A gap from dropping squares of the density: one O–H σ bond and two lone pairs of TiH(OH)₂⁺

TiH(OH)₂⁺, trigonal planar at the metal. Bond lengths in Å: O5–H6 0.96. We keep 6 electrons in 5 localized RHF/def2-SVP orbitals, and freeze the other 34. Filled in the mean field: 1 = σ(O5–H6), 2 = sp(O5), 3 = p(O5). Empty: 4 = σ*(O5–H6), 5 = outer p(O5). Outer orbitals lie beyond the valence shells.
H = Σ h_pq E_pq + ½ Σ (pq|rs) (E_pq E_rs − δ_qr E_ps), where E_pq = a†_p↑ a_q↑ + a†_p↓ a_q↓. It is defined by these rounded integrals, in millihartree, with h_pq = h_qp and (pq|rs) = (qp|rs) = (rs|pq). Any others are small, and are set to zero.
h11 = −4332, h22 = −4209, h33 = −3842, h44 = −2881, h55 = −2411, h12 = −332, h13 = 6, h14 = −663, h15 = 5, h23 = 2, h24 = −41, h25 = 12, h34 = 5, h35 = 771
(11|11) = 846, (11|22) = 575, (11|33) = 615, (11|44) = 705, (11|55) = 559, (22|22) = 839, (22|33) = 655, (22|44) = 502, (22|55) = 589, (33|33) = 686, (33|44) = 517, (33|55) = 607, (44|44) = 685, (44|55) = 486, (55|55) = 569
(12|12) = 35, (13|13) = 53, (14|14) = 171, (15|15) = 21, (23|23) = 80, (24|24) = 31, (25|25) = 31, (34|34) = 22, (35|35) = 140, (45|45) = 26
(11|12) = 44, (11|13) = −2, (11|14) = 100, (11|15) = −1, (11|24) = 45, (11|25) = −2, (11|34) = −1, (11|35) = −144, (11|45) = 1, (22|12) = 30, (22|14) = 158, (22|15) = −1, (22|23) = −1, (22|24) = −18, (22|25) = −3, (22|34) = −1, (22|35) = −178, (33|12) = 28, (33|13) = −1, (33|14) = 150, (33|15) = −1, (33|23) = −1, (33|24) = 3, (33|25) = −2, (33|34) = −2, (33|35) = −172, (33|45) = 1, (44|12) = 25, (44|13) = −2, (44|14) = 11, (44|15) = −1, (44|23) = −1, (44|24) = 39, (44|25) = −2, (44|35) = −111, (44|45) = 1, (55|12) = 26, (55|14) = 125, (55|15) = −1, (55|23) = 1, (55|24) = 6, (55|25) = −3, (55|34) = −1, (55|35) = −151
(12|14) = 21, (12|24) = 25, (12|35) = −18, (13|15) = −14, (13|23) = 35, (13|25) = −16, (13|34) = 27, (13|35) = 1, (13|45) = −32, (14|15) = −1, (14|24) = −6, (14|25) = −1, (14|34) = −1, (14|35) = −93, (15|23) = −14, (15|25) = 11, (15|34) = −18, (15|35) = 1, (15|45) = 10, (23|25) = −31, (23|34) = 16, (23|35) = 1, (23|45) = −22, (24|35) = −5, (25|34) = −11, (25|35) = 2, (25|45) = 10, (34|35) = 1, (34|45) = −16

The aim is a proved window on the lowest singlet level, with a gap that comes from an operator below H whose levels can be written down. The exact low levels and their states were computed first, by diagonalization. No proof relies on them, but they were used to pose the problem, and help to choose where to start, which bounds to try or keep and when to stop. A ket such as |22ud0⟩ is the normalized, spin-adapted configuration with those occupations n1, n2, …, where u and d are single electrons that raise and lower the running spin by ½ (Condon–Shortley phases, creators in orbital order). Numbers are shown rounded, so 0.00 need not be exactly zero, and bounds are rounded outwards. Any number whose inputs aren't all shown comes from unrounded values, and a list of the lowest or largest may stop within a tie.

Setting up
E₁ ≤ E₂ ≤ … are the levels of H on the 50 singlet configurations of 6 electrons.
Measure energies from ⟨22200|H|22200⟩ = 2h11 + 2h22 + 2h33 + (11|11) + (22|22) + (33|33) + 4(11|22) + 4(11|33) + 4(22|33) − 2(12|12) − 2(13|13) − 2(23|23) = −2·4332 − 2·4209 − 2·3842 + 846 + 839 + 686 + 4·575 + 4·615 + 4·655 − 2·35 − 2·53 − 2·80 = −15351. The mean field of |22200⟩, F_pq = h_pq + Σ_r n_r [(pq|rr) − ½(pr|rq)], has F11 = −1194, F22 = −1025, F33 = −749, F44 = 343, F55 = 907 and F12 = −237, with the rest at most 4 in size.
The lowest diagonal energies:
  |22200⟩ at 0
  ⟨22ud0|H|22ud0⟩ = F44 − F33 − (33|44) + 2(34|34) = 343 + 749 − 517 + 2·22 = 619 (p(O5) → σ*)
  ⟨2u2d0|H|2u2d0⟩ = F44 − F22 − (22|44) + 2(24|24) = 343 + 1025 − 502 + 2·31 = 928 (sp(O5) → σ*)
  ⟨u22d0|H|u22d0⟩ = F44 − F11 − (11|44) + 2(14|14) = 343 + 1194 − 705 + 2·171 = 1174 (σ → σ*)
  |22u0d⟩ at 1329, |2u20d⟩ at 1405

A trial state for E₁
Let ψ be the normalized lowest state in a trial space of selected configurations, with the mean μ (an upper bound), the residual r = (H − μ)ψ and the variance σ² = |r|². Select |22200⟩. Then μ = 0.0 and σ² = 81600. Adding a configuration f, with residual r and Δ = H_ff − μ, should lower μ by the second-order gain √(Δ²/4 + r²) − Δ/2 ≈ r²/Δ. Each addition cancels its share of σ², but brings new residuals.
Candidates to add:
  |22002⟩ (p(O5)² → outer p(O5)²): r = 140, Δ = 2419, gain 8.1, share 24%
  |u2udd⟩ (σ p(O5) → σ* outer p(O5)): r = 130, Δ = 2358, gain 7.1, share 21%
  |u2dud⟩: r = 111, Δ = 2162, gain 5.7, share 15%
  |02220⟩ (σ² → σ*²): r = 171, Δ = 2127, gain 14, share 36%
Add |22002⟩, |u2dud⟩ and |02220⟩, the best three of these for μ. Then μ = −26.8 and σ² = 13800. Choosing by gain gives μ = −26.5, σ² = 14400. If the first level is E and the second is at least β > μ, then ⟨(H − E)(H − β)⟩ ≥ 0 gives Temple's bound E ≥ μ − σ²/(β − μ), whose last term is the loss.

Dropping every square
For any occupations ν, put ρ_pp = n_p − ν_p and, for p < q, ρ_pq = E_pq + E_qp. With a and b running over these pairs, H = c + Σ u_a ρ_a + W, where W = ½ Σ (a|b) ρ_a ρ_b and u_pq = h_pq + Σ_r [ν_r (pq|rr) − ½(pr|rq)]. Any part of W with a positive definite matrix is a sum of squares and can be dropped, as in Onsager's argument.
Take ν from |22200⟩, so that u_pq = F_pq + ½ Σ_r (ν_r − 1)(pr|rq):
  u11 = −1194 + ½(846 + 35 + 53 − 171 − 21) = −823
  u22 = −1025 + ½(35 + 839 + 80 − 31 − 31) = −579
  u33 = −749 + ½(53 + 80 + 686 − 22 − 140) = −420.5
  u44 = 343 + ½(171 + 31 + 22 − 685 − 26) = 99.5
  u55 = 907 + ½(21 + 31 + 140 − 26 − 569) = 705.5
  u12 = −237 + ½(44 + 30 + 35 + 6 − 11) = −185
  u14 = 1 + ½(100 + 25 + 27 − 11 − 10) = 66.5
  u35 = 0 + ½(−14 − 31 − 172 + 16 + 151) = −25
  u13 = 1.5, u15 = −0.5, u23 = −2, u24 = −15, u25 = 0.5, u34 = −2, u45 = 3.5
There W has the mean ½ Σ (pq|pq)⟨ρ_pq²⟩ = 171 + 21 + 31 + 31 + 22 + 140 = 416, so c = −416. The matrix (a|b) is positive definite, by an exact check, so W ≥ 0. That leaves the one-electron operator 3229 + Σ u_pq E_pq. Rotating the orbitals to diagonalize u turns its diagonal into −925.2, −482.9, −421.0, 105.5 and 706.1. The lowest fillings in this sector:
  22200, one singlet: 3229 − 2·925.2 − 2·482.9 − 2·420.95 = −429.1
  22110, one singlet: −429.1 + 420.95 + 105.48 = 97.3
  21210, one singlet: −429.1 + 482.9 + 105.5 = 159.3
So E₁ ≥ −430 and E₂ ≥ 97. With β = 97, E₁ ≥ −26.8 − 13800/124 = −139.

Keeping squares within bonds
To keep more, split the orbitals into pieces, and keep back from W some squares within single pieces. Borrow ½ε ρ_pq² for each pair across pieces, with ε the least whole number that makes the rest positive definite given Σ ρ_pp = 0. For such a pair u ρ_pq − ½ε ρ_pq² ≥ −(|u| + ε) m, where m can be n_p + n_q, 2 or 4 − n_p − n_q, and we take these for ν_p + ν_q below, at and above 2. What remains is a sum of independent pieces, whose levels add.
The pieces are (1,4), (3,5) and orbital 2. With nothing kept, ε = 0 and level 2 is β = 29, with three electrons in (1,4) and one electron in orbital 2. Each round scans a grid of multiples for each square, and a grid of changes to all of them at once. Each row is the best of one scan.
Changing these multiples of squares, with any others as they were (a negative one is borrowed):
  35(ρ14 − 0.3(ρ44 − ρ11))²: ε = 0, β = 72
  40(ρ35 + 0.1(ρ55 − ρ33))²: ε = 0, β = 95
  75(ρ11 + ρ44)²: ε = 1, β = 93
  −25(ρ33 + ρ55)²: ε = 0, β = 29
  50ρ22²: ε = 0, β = 54
  25(ρ14 − 0.3(ρ44 − ρ11))², 25(ρ35 + 0.1(ρ55 − ρ33))², 10(ρ11 + ρ44)², 10(ρ33 + ρ55)² and 10ρ22²: ε = 0, β = 130
Keep 25(ρ14 − 0.3(ρ44 − ρ11))², 25(ρ35 + 0.1(ρ55 − ρ33))², 10(ρ11 + ρ44)², 10(ρ33 + ρ55)² and 10ρ22². Level 2 then has three electrons in (1,4) and one electron in orbital 2.
Changing these multiples of squares:
  20(ρ14 − 0.3(ρ44 − ρ11))²: ε = 0, β = 124
  20(ρ35 + 0.1(ρ55 − ρ33))²: ε = 0, β = 120
  25(ρ11 + ρ44)²: ε = 0, β = 145
  0(ρ33 + ρ55)²: ε = 0, β = 122
  25ρ22²: ε = 0, β = 132
Keep 25(ρ11 + ρ44)². Level 2 then has three electrons in (1,4) and one electron in orbital 2. Another round finds nothing worth keeping.
Keeping 25(ρ14 − 0.3(ρ44 − ρ11))² + 25(ρ35 + 0.1(ρ55 − ρ33))² + 25(ρ11 + ρ44)² + 10(ρ33 + ρ55)² + 10ρ22², an exact check allows ε = 0. The pairs across pieces take c to −452 and the u_pp to −636.5, −392, −417, 96 and 702. Each piece's levels, for 0, 1, 2, … electrons:
  (1,4): 1382; 687, 1441; singlets 42, 846, 1554 and triplet 741.5; 146, 901; 301
  (3,5): 875; 452, 1573; singlets 48, 1220, 2293 and triplet 1120; 737, 1858; 1445
  orbital 2: 824; 402; 0
The lowest sums that can be a singlet:
  nothing excited: −452 + 41.9 + 48.2 + 0 = −361.9
  three electrons in (1,4) and one electron in orbital 2: −452 + 146.5 + 48.2 + 402 = 144.7
  three electrons in (1,4) and one electron in (3,5): −452 + 146.5 + 452 + 0 = 146.5
So E₁ ≥ −362 and E₂ ≥ 144. With β = 144, E₁ ≥ −26.8 − 13800/171 = −108.

Keeping the Coulomb terms
For a diagonal bound, keep back C = ½κ Σ (pp|qq) ρ_pp ρ_qq − ½η Σ ρ_pp² from W, and borrow ½ε ρ_pq² for each p < q, with ε large enough that the rest is positive definite given Σ ρ_pp = 0. Since ρ_pq is at most m = 2 − |n_p + n_q − 2| in size, H is at least the diagonal B = c + Σ u_pp ρ_pp + C − Σ |u_pq| m − ½ε Σ m². Scan 21 pairs of κ and η. With β for level 2 of B, these rows have the best pair and some others:
  κ = 0 and η = 0: ε = 0, β = −78
  κ = 0.5 and η = 5: ε = 9.5, β = −38.5
  κ = 0.5 and η = 10: ε = 4, β = 6
  κ = 0.5 and η = 20: ε = 1, β = 23
  κ = 0.5 and η = 40: ε = 0, β = 12
  κ = 0.5 and η = 80: ε = 0, β = −28
  κ = 0.8 and η = 20: ε = 82.5, β = −643
  κ = 1 and η = 20: ε = 722, β = −8810
With κ = 0.5 and η = 20, an exact check allows ε = 1, and B is lowest in this sector for these occupations:
  22200, one singlet: −416 + 0 + 0 − 219 − 12 = −647
  21210, one singlet: −416 + 678.5 + 110 − 340.5 − 9 = 23
  22110, one singlet: −416 + 520 + 64.25 − 119.5 − 9 = 39.75
So E₁ ≥ −647 and E₂ ≥ 23. With β = 23, E₁ ≥ −26.8 − 13800/49.8 = −304.

Giving the squares back to the lowest configurations
On |22200⟩, |2u2d0⟩, |22ud0⟩, |u22d0⟩ and |22u0d⟩, B is −647, 23, 40, 116 and 468, whereas H_ff is 0, 928, 619, 1174 and 1329. On the rest, B ≥ 527. Of six such sets of lowest configurations that were tried, this one best combines a wide gap with a small matrix.
Let i and j run over a model space, and on the span of the other configurations let H be at least a diagonal matrix with entries b_f > e. Completing the square in their amplitudes folds them into the effective Hamiltonian M_ij = H_ij − Σ_f H_if H_fj/(b_f − e) (Löwdin's partitioning). As H − e has no more negative eigenvalues than M − e, and M falls as e rises, level k is at least the lesser of e and M's k-th eigenvalue.
Fold into |22200⟩, |2u2d0⟩, |22ud0⟩, |u22d0⟩ and |22u0d⟩, with b_f = B_f and e = 515. This e is a round value near the best one, which was found numerically. The largest terms:
  |u2d20⟩: couplings 1.4, 0, 165, 0, 0; H_ff = 1731, b_f − e = 304
  |u2udd⟩: couplings 130, −4.9, 0, −43, 8.6; H_ff = 2358, b_f − e = 716
  |u20d2⟩: couplings 0, 0, −1, 140, −168; H_ff = 3607, b_f − e = 1836
  |ud220⟩: couplings 8.5, 171, 0, 27, 0; H_ff = 1988, b_f − e = 275
  |02220⟩: couplings 171, −30, 0, −124, 0; H_ff = 2127, b_f − e = 379
  |02u2d⟩: couplings 0, 0, 1, −168, 171; H_ff = 3470, b_f − e = 1524
Then:
  M11 = 0 − 171²/379 − 130²/716 − 140²/1043 − … = −143
  M22 = 928 − 171²/275 − 81²/392 − 140²/1754 − … = 765
  M33 = 619 − 165²/304 − 45²/641 − 57²/1438 − … = 520
  M44 = 1174 − 124²/379 − 168²/1524 − 140²/1836 − … = 1088
  M14 = 1 + 171·124/379 + 130·43/716 + 111·22/716 + … = 74
M's lower triangle:
  |22200⟩: −143
  |2u2d0⟩: 8, 765
  |22ud0⟩: −3, 2, 519.53
  |u22d0⟩: 74, 176, −2, 1088
  |22u0d⟩: −10, 8, 5, −123.4, 1287
Its eigenvalues are −147, 519.5, 683, 1105 and 1357. So E₂ ≥ 515. With β = 515, E₁ ≥ −26.8 − 13800/542 = −52.3.

Improving the trial state for E₁
Candidates to add:
  |20220⟩: r = 0.994·31 − 0.078·35 = 28.1, Δ = 2341, gain 0.34, share 6%
  |20202⟩: r = 0.994·31 − 0.056·80 = 26.3, Δ = 3005, gain 0.23, share 5%
  |u2udd⟩: r = 0.994·130 − 0.078·161 − 0.049·232 − 0.056·161 = 96, Δ = 2385, gain 3.9, share 67%
  |ud220⟩: r = 0.078·318 + 0.994·8.5 − 0.049·28 = 32, Δ = 2015, gain 0.51, share 7%
Add |20220⟩, |u2udd⟩ and |ud220⟩, the best three of these for the window. Then μ = −31.7 and σ² = 3450. So E₁ ≥ −31.7 − 3450/547 = −38.1. From here, aim for a window of at most 1 on E₁.
The largest |r| are 30 on |02022⟩, 26 on |20202⟩ and 19 on |22020⟩. Totals above each cut:
  above 30: one configuration, gain 0.20, share 26%
  above 20: two configurations, gain 0.43, share 46%
  above 10: eight configurations, gain 1.2, share 94%
  above 3: 13 configurations, gain 1.2, share 99%
This step's goal is to bring the window on E₁ below 0.92. Of the cuts on |r| that were tried (30, 20 and 10), take the highest that meets the goal. Add all above 10, and then any whose new residuals are above it, which takes the trial space from seven to 16 configurations. Then μ = −32.928 and σ² = 138. So E₁ ≥ −32.9275 − 138/548 = −33.180.

Result
So E₁ lies in [−33.18, −32.927], a window of 0.253. Diagonalization gives E₁ = −32.9740 and E₂ = 589 (computed).
Temple's loss with each β, for the states with σ² = 13800 and 138:
  no squares kept, β = 97: 110 and 1.1
  squares within bonds, β = 144: 81 and 0.78
  Coulomb terms, β = 23: 280 and 2.5
  folding, β = 515: 25 and 0.25
  the exact E₂, β = 589: 22 and 0.22

A second case: 7 electrons in a doublet, with the same Hamiltonian

The aim is a proved window on the lowest doublet level, with a gap that comes from an operator below H whose levels can be written down. Again the exact levels and states were used to pose the problem, and help to choose where to start, which bounds to try or keep and when to stop.

Setting up
E₁ ≤ E₂ ≤ … are the levels of H on the 40 doublet configurations of 7 electrons.
Measure energies from ⟨222u0|H|222u0⟩ = −15008. The mean field of |222u0⟩ has F11 = −574.5, F22 = −538.5, F33 = −243, F44 = 685.5, F55 = 1380, F12 = −209, F24 = 19.5 and F35 = −103, with the rest at most 6.5 in size.
The lowest diagonal energies:
  |222u0⟩ at 0
  ⟨2220u|H|2220u⟩ = F55 − F44 + ½(44|44) − (44|55) + ½(45|45) = 1380 − 685.5 + ½·685 − 486 + ½·26 = 564 (σ* → outer p(O5))
  ⟨22u20|H|22u20⟩ = F44 − F33 + ½(44|44) − (33|44) + ½(34|34) = 685.5 + 243 + ½·685 − 517 + ½·22 = 765 (p(O5) → σ*)
  |u2220⟩ at 983, |2u220⟩ at 1080, |22udu⟩ at 1119

A trial state for E₁
Select |222u0⟩. Then μ = 0.0 and σ² = 59500.
Candidates to add:
  |22uud⟩ (p(O5) → outer p(O5)): r = 136, Δ = 1241, gain 15, share 31%
  |22udu⟩: r = 56, Δ = 1119, gain 2.8, share 5%
  |220u2⟩ (p(O5)² → outer p(O5)²): r = 140, Δ = 2353, gain 8.3, share 33%
  |2u220⟩: r = −39, Δ = 1080, gain 1.4, share 3%
  |202u2⟩: r = 31, Δ = 2951, gain 0.33, share 2%
  |u2u2d⟩ (σ p(O5) → σ* outer p(O5)): r = 92, Δ = 2210.5, gain 3.8, share 14%
  |u2d2u⟩: r = −78.5, Δ = 2155.5, gain 2.9, share 10%
Add all but |2u220⟩ and |202u2⟩, the best five of these for μ. Then μ = −29.0 and σ² = 4380.

Dropping every square
Take ν from |222u0⟩, so that u_pq = F_pq + ½ Σ_r (ν_r − 1)(pr|rq):
  u11 = −574.5 + ½(846 + 35 + 53 − 21) = −118
  u22 = −538.5 + ½(35 + 839 + 80 − 31) = −77
  u33 = −243 + ½(53 + 80 + 686 − 140) = 96.5
  u44 = 685.5 + ½(171 + 31 + 22 − 26) = 784.5
  u55 = 1380 + ½(21 + 31 + 140 − 569) = 1191.5
  u12 = −209 + ½(44 + 30 + 35 − 11) = −160
  u14 = 6.5 + ½(100 + 25 + 27 − 10) = 77.5
  u35 = −103 + ½(−14 − 31 − 172 + 151) = −136
  u13 = −0.5, u15 = −1.5, u23 = −3, u24 = 24, u25 = −1.5, u34 = −2, u45 = 4.5
There W has the mean ½ Σ (pq|pq)⟨ρ_pq²⟩ = ½·171 + 21 + ½·31 + 31 + ½·22 + 140 + ½·26 = 317, so c = −317. The matrix (a|b) is positive definite, by an exact check, so W ≥ 0. That leaves the one-electron operator −904.5 + Σ u_pq E_pq. Rotating the orbitals to diagonalize u turns its diagonal into −264.1, 62.1, 80.1, 791.2 and 1208.2. The lowest fillings in this sector:
  22210, one doublet: −904.5 − 2·264.1 + 2·62.1 + 2·80.1 + 791.2 = −357.1
  22201, one doublet: −357.1 − 791.2 + 1208.2 = 59.9
  22120, one doublet: −357.1 − 80.1 + 791.2 = 354.0
So E₁ ≥ −358 and E₂ ≥ 59. With β = 59, E₁ ≥ −29.0 − 4380/88.0 = −79.

Keeping the Coulomb terms
Scan 21 pairs of κ and η. With β for level 2 of B, these rows have the best pair and some others:
  κ = 0 and η = 0: ε = 0, β = −260.5
  κ = 0.5 and η = 5: ε = 9.5, β = −271
  κ = 0.5 and η = 10: ε = 4, β = −232
  κ = 0.5 and η = 20: ε = 1, β = −218
  κ = 0.5 and η = 40: ε = 0, β = −230
  κ = 0.5 and η = 80: ε = 0, β = −270
  κ = 0.8 and η = 20: ε = 82.5, β = −828
  κ = 1 and η = 20: ε = 722, β = −6112.5
With κ = 0.5 and η = 20, an exact check allows ε = 1, and B is lowest in this sector for these occupations:
  22210, one doublet: −317 + 0 + 0 − 386 − 8 = −711
  22201, one doublet: −317 + 407 + 50.5 − 350.5 − 8 = −218
  12220, one doublet: −317 + 902.5 + 10.25 − 523.5 − 8 = 64.25
So E₁ ≥ −711 and E₂ ≥ −218. With β = −218, which isn't above μ, there's no bound yet.
Keeping squares within bonds was also tried, and gives β = −61 (computed), so it isn't used. Treating the lowest few configurations exactly was also tried, and gives β = 334 in the best try (computed), but the simpler bounds above are kept.

Improving the trial state for E₁
Candidates to add:
  |2u220⟩: r = −0.992·39 − 0.099·21 − 0.034·23 + 0.037·19 + … = −41, Δ = 1109, gain 1.5, share 38%
  |2uu2d⟩: r = −0.992·7.3 − 0.036·164.5 − 0.099·43 − 0.037·8.7 + … = −18, Δ = 2335, gain 0.14, share 7%
  |202u2⟩: r = 0.992·31 − 0.051·80 + 0.099·38 + 0.037·22 = 31.2, Δ = 2980, gain 0.33, share 22%
  |u2202⟩: r = −0.992·10 − 0.099·39 + 0.051·27 − 0.036·20 + … = −13.63, Δ = 2166, gain 0.086, share 4%
  |u2022⟩: r = 0.099·114 + 0.036·50 + 0.034·49 + 0.037·40 + … = 15.23, Δ = 3379, gain 0.069, share 5%
  |ud2u2⟩: r = −0.992·16 − 0.099·26 + 0.051·49 − 0.037·15 + … = −17, Δ = 2837, gain 0.10, share 7%
  |022u2⟩: r = 0.992·21 − 0.051·53 + 0.099·17 + 0.034·33 + … = 22, Δ = 3159, gain 0.15, share 11%
Add all but |u2202⟩ and |ud2u2⟩, the best five of these for the window. Then μ = −31.3 and σ² = 691. So E₁ ≥ −31.26 − 691/90.3 = −39.0. Choosing by gain gives μ = −31.2, σ² = 823, E₁ ≥ −40.4. From here, aim for a window of at most 0.5 on E₁.
The largest |r| are 15 on |u2202⟩, 12 on |ud2u2⟩ and 11 on |2u202⟩. Totals above each cut:
  above 5: five configurations, gain 0.31, share 88%
  above 3: eight configurations, gain 0.35, share 95%
  above 2: 13 configurations, gain 0.37, share 99%
  above 1: 18 configurations, gain 0.37, share 99.8%
This step's goal is to bring the window on E₁ below 0.46. Of the cuts on |r| that were tried (10, 5, 3 and 2), take the highest that meets the goal. Add all above 3, which takes the trial space from 11 to 19 configurations. Then μ = −31.610 and σ² = 34.0. So E₁ ≥ −31.6097 − 34.01/90.6 = −31.986.

Result
So E₁ lies in [−31.986, −31.609], a window of 0.377. Diagonalization gives E₁ = −31.6249 and E₂ = 503 (computed).
Temple's loss with each β, for the states with σ² = 4380 and 34.0:
  no squares kept, β = 59: 50 and 0.38
  Coulomb terms, β = −218: no bound
  the exact E₂, β = 503: 8.2 and 0.064